Bound states of a waveguide junction with three leads

↑ · · A · B ·
C D E F G H I
J K L M N · ·
· O P Q R → ·
· ↓ · · · · ·

The lettered columns are 5, 3, 3, 3, 4, 4 and 4 wide, and the rows, from the top, 3, 3, 4 and 5 high. Each arrow continues its row or column to infinity. With hard walls, bound the eigenvalues λₙ of −∇² below the continuum.

Bounds are rounded outwards (lower ones down, upper ones up). Gaps and binding energies come from the printed numbers.

The leads are 3 and 5 wide, so the continuum's edge is π²/25 = 0.3947842. Hersch's method gives each shared border its own number p, and adds p∫ψ² over that border to the energy on one side and −p∫ψ² on the other, which changes nothing in total. Each piece then separates into intervals with these Robin coefficients at their ends (∞ at walls), and λ₁ is at least the lowest piece's level. The table gives each interval's two coefficients and its ground state, with rounded constants and coordinates measured within the piece, and adds up the exact levels, each rounded down.

piece | x ends: ground state | y ends: ground state | level ≥
A | (∞, ∞): sin(πx/3) | (−1, ∞): sinh(0.995(3−y)) | 1.096 − 0.990 = 0.106
B | (∞, ∞): sin(πx/4) | (−0.73, ∞): sinh(0.710(3−y)) | 0.616 − 0.504 = 0.112
C | (∞, −0.08): sin(0.253x) | (−0.13, 0.54): sin(0.216(3−y) + 0.38) | 0.063 + 0.046 = 0.109
D | (0.08, −0.11): cosh(0.139x + 0.65) | (−0.19, ∞): sin(0.363(3−y)) | −0.020 + 0.131 = 0.111
E | (0.11, −0.06): cos(0.0979x − 0.84) | (−0.23, ∞): sin(0.312(3−y)) | 0.009 + 0.097 = 0.106
F | (0.06, 0.24): cos(0.295x − 0.20) | (−0.22, 1): sin(0.149(3−y) + 0.15) | 0.086 + 0.022 = 0.108
G | (−0.24, 0.7): sinh(0.182(4−x) + 0.27) | (−0.18, ∞): sin(0.374(3−y)) | −0.034 + 0.139 = 0.105
H | (−0.7, 0.99): sinh(0.699(4−x) + 0.88) | (∞, 0.73): sin(0.775y) | −0.489 + 0.601 = 0.112
I | (−0.99, ∞): sinh(0.989(4−x)) | (∞, ∞): sin(πy/3) | −0.979 + 1.096 = 0.117
J | (∞, −0.35): sinh(0.323x) | (∞, 0.13): sin(0.461y) | −0.105 + 0.212 = 0.107
K | (0.35, −0.14): sin(0.132x + 0.36) | (0.22, 0.19): cos(0.300y − 0.63) | 0.017 + 0.089 = 0.106
L | (0.14, 0): cos(0.202(3−x)) | (0.08, 0.23): cos(0.258y − 0.30) | 0.040 + 0.066 = 0.106
M | (0, 0.15): cos(0.208x) | (0.08, 0.22): cos(0.254y − 0.30) | 0.043 + 0.064 = 0.107
N | (−0.15, ∞): sin(0.263(4−x)) | (0.01, 0.18): cos(0.197y − 0.051) | 0.069 + 0.038 = 0.107
O | (∞, −0.18): sin(0.374x) | (0.99, −0.22): sinh(0.169y + 0.17) | 0.139 − 0.029 = 0.110
P | (0.18, −0.01): cos(0.216x − 0.69) | (∞, −0.08): sin(0.253y) | 0.046 + 0.063 = 0.109
Q | (0.01, 0.14): cos(0.211x − 0.047) | (∞, −0.08): sin(0.253y) | 0.044 + 0.063 = 0.107
R | (−0.14, 0.54): sin(0.126(4−x) + 0.23) | (∞, −0.01): sin(0.308y) | 0.015 + 0.094 = 0.109

The leads at C and R, with p = −0.54, have π²/25 − 0.54² ≥ 0.103 and the lead at O, with p = −0.99, has π²/9 − 0.99² ≥ 0.116. So λ₁ ≥ 0.103.

Cutting off a lead 1.5 widths down with a Robin wall of coefficient κ leaves a tail that costs at least its threshold minus κ². So λₙ is at least the smaller of that and the cut region's n-th level, which finite elements bound by Lehmann–Goerisch. The same functions, with tails that decay at the rate κ, give upper bounds. Binding is the edge minus the upper bound.

n | widest lead's κ | lower | upper | binding/edge | gap/binding
1 | 0.5305 | 0.113292 | 0.113294 | 71.3% | 0.00071%
2 | 0.4062 | 0.229671 | 0.229674 | 41.8% | 0.0018%
3 | 0.2922 | 0.309368 | 0.309371 | 21.6% | 0.0035%
4 | 0.2562 | 0.329113 | 0.329117 | 16.6% | 0.0061%

Neumann cuts at the arrows' tails (Robin ones in narrower leads) leave level 5 at or above 0.4324, so exactly four levels lie below the edge. The maps give the trial probabilities in percent (uncertified), with the sign of ψ, or ± where both signs matter.

n = 1, with under 1% in the leads:
 ·  ·  · <1  · <1  ·
 1  2  4  4  1 <1 <1
 1  8 20 21  8  ·  ·
 ·  3 10 12  5  ·  ·

n = 2, with 2% in the leads:
  ·   ·   ·  <1   ·  <1   ·
+11  +8  +2  −1  −1  <1  <1
+13 +20  +6  −6 −10   ·   ·
  ·  +1  ±1  −7 −11   ·   ·

n = 3, with 1% in the leads (rounding makes the sum 101%):
  ·   ·   ·  <1   ·  <1   ·
 −2  −1  −4 −12  −7  <1  <1
 −1  ±2  ±5 −11 −10   ·   ·
  ·  +9 +24 +11  +1   ·   ·

n = 4, with 12% in the leads:
  ·   ·   ·  <1   ·  <1   ·
+18  +2  −2  −3  <1  <1  <1
+13  ±3  −8  ±4  +4   ·   ·
  ·  −1  −2  +5 +23   ·   ·